A stack of five layers of electrons

Fermions with the Coulomb interaction fill parallel planes, each with density 1/(πr_s²) and a neutralizing background in that plane, with no tunnelling. In Hartree units, we bound the ground-state energy per particle, ε, for d = 1, 2 and 4.

Layer | Height z | Charge | r_s | Flavours | Principal masses
1 | 0 | −1 | 1.5 | 2 | 0.5
2 | d | −1 | 1.5 | 2 | 1
3 | 2d | −1 | 1.5 | 2 | 1, 5
4 | 3d | −1 | 1.5 | 2 | 1
5 | 5d | −1 | 3 | 1 | 1, 2

Bounds on ε are rounded outwards (lower ones down, upper ones up). Gaps and the trial's gain come from the printed numbers.

A layer with ν flavours has kinetic energy at least t = 1/(ν m r_s²), and its Fermi sea has the exchange energy −8/(3π√ν r_s), with m the masses' geometric mean and exchange reduced by the ellipse. From above, each layer is independently a sea, a polarized sea or a crystal (a polarized determinant of Gaussians on a triangular lattice). Let x be its share of the particles.

Layer | Share x | t | Exchange | Best state | Kinetic | Potential
1 | 4/17 | 0.44444 | −0.400 | sea | 0.4444 | −0.4001
2 | 4/17 | 0.22222 | −0.400 | sea | 0.2222 | −0.4001
3 | 4/17 | 0.09938 | −0.385 | polarized | 0.1988 | −0.5438
4 | 4/17 | 0.22222 | −0.400 | sea | 0.2222 | −0.4001
5 | 1/17 | 0.07857 | −0.281 | sea | 0.0786 | −0.2808
So Σxt = 0.2372 and ε ≤ −0.166.

From below (Onsager, Lieb–Narnhofer), smear each charge of layer i, and its background, over a ball of radius Rᵢ, and let zᵢⱼ be the layers' distances. By Newton's theorem that can only lower repulsion. The smeared energy is positive, once the self-energies 3x/(5R) are added. A sheet's potential is −2πn|z|, so unsmearing the backgrounds costs xᵢ⟨|zᵢⱼ + h − h′| − zᵢⱼ⟩/r_s,j² for each ordered pair of layers, h and h′ being heights in their balls. Within a layer that's 18xR/(35r_s²). For hollow shells 3/5 and 18/35 become 1/2 and 2/3.

d = 1 | 1 | 2 | 3 | 4 | 5
R | 1.33 | 1.18 | 1.18 | 1.31 | 2.29
R/r_s | 0.89 | 0.79 | 0.79 | 0.87 | 0.76
self-energy | 0.1061 | 0.1196 | 0.1196 | 0.1078 | 0.0154
own background | 0.0715 | 0.0635 | 0.0635 | 0.0705 | 0.0077
The overlap 1–2 (1.33 + 1.18 > 1) costs 0.0158, 3–4 (1.18 + 1.31 > 1) costs 0.0153, 2–3 (1.18 + 1.18 > 1) costs 0.0122 and 4–5 (1.31 + 2.29 > 2) costs 0.0016. The remaining overlaps 1–3, 2–4 and 3–5 together cost 0.0002. So ε ≥ 0.2372 − 0.4685 − 0.2767 − 0.0451, which certifies −0.554.

d = 2 | 1 | 2 | 3 | 4 | 5
R | 1.55 | 1.5 | 1.5 | 1.55 | 3.2
R/r_s | 1.0 | 1.0 | 1.0 | 1.0 | 1.1
self-energy | 0.0911 | 0.0941 | 0.0941 | 0.0911 | 0.0110
own background | 0.0834 | 0.0807 | 0.0807 | 0.0834 | 0.0108
The overlap 1–2 (1.55 + 1.5 > 2) costs 0.0014, 3–4 (1.5 + 1.55 > 2) costs 0.0014 and 2–3 (1.5 + 1.5 > 2) costs 0.0012. The remaining overlap 4–5 costs less than 0.0001. So ε ≥ 0.2372 − 0.3814 − 0.3390 − 0.0041, which certifies −0.488.

d = 4 | 1 | 2 | 3 | 4 | 5
R | 1.62 | 1.62 | 1.62 | 1.62 | 3.24
R/r_s | 1.1 | 1.1 | 1.1 | 1.1 | 1.1
self-energy | 0.0871 | 0.0871 | 0.0871 | 0.0871 | 0.0109
own background | 0.0871 | 0.0871 | 0.0871 | 0.0871 | 0.0109
No two layers' balls overlap. So ε ≥ 0.2372 − 0.3593 − 0.3593, which certifies −0.482.

ε ≥ | d = 1 | d = 2 | d = 4
equal shells | −0.599 (R = 1.01) | −0.522 (R = 1.24) | −0.516 (R = 1.33)
unequal shells | −0.589 | −0.515 | −0.511
unequal balls | −0.554 | −0.488 | −0.482
best gap/0.403, the trial's gain over Σxt | 96% | 80% | 78%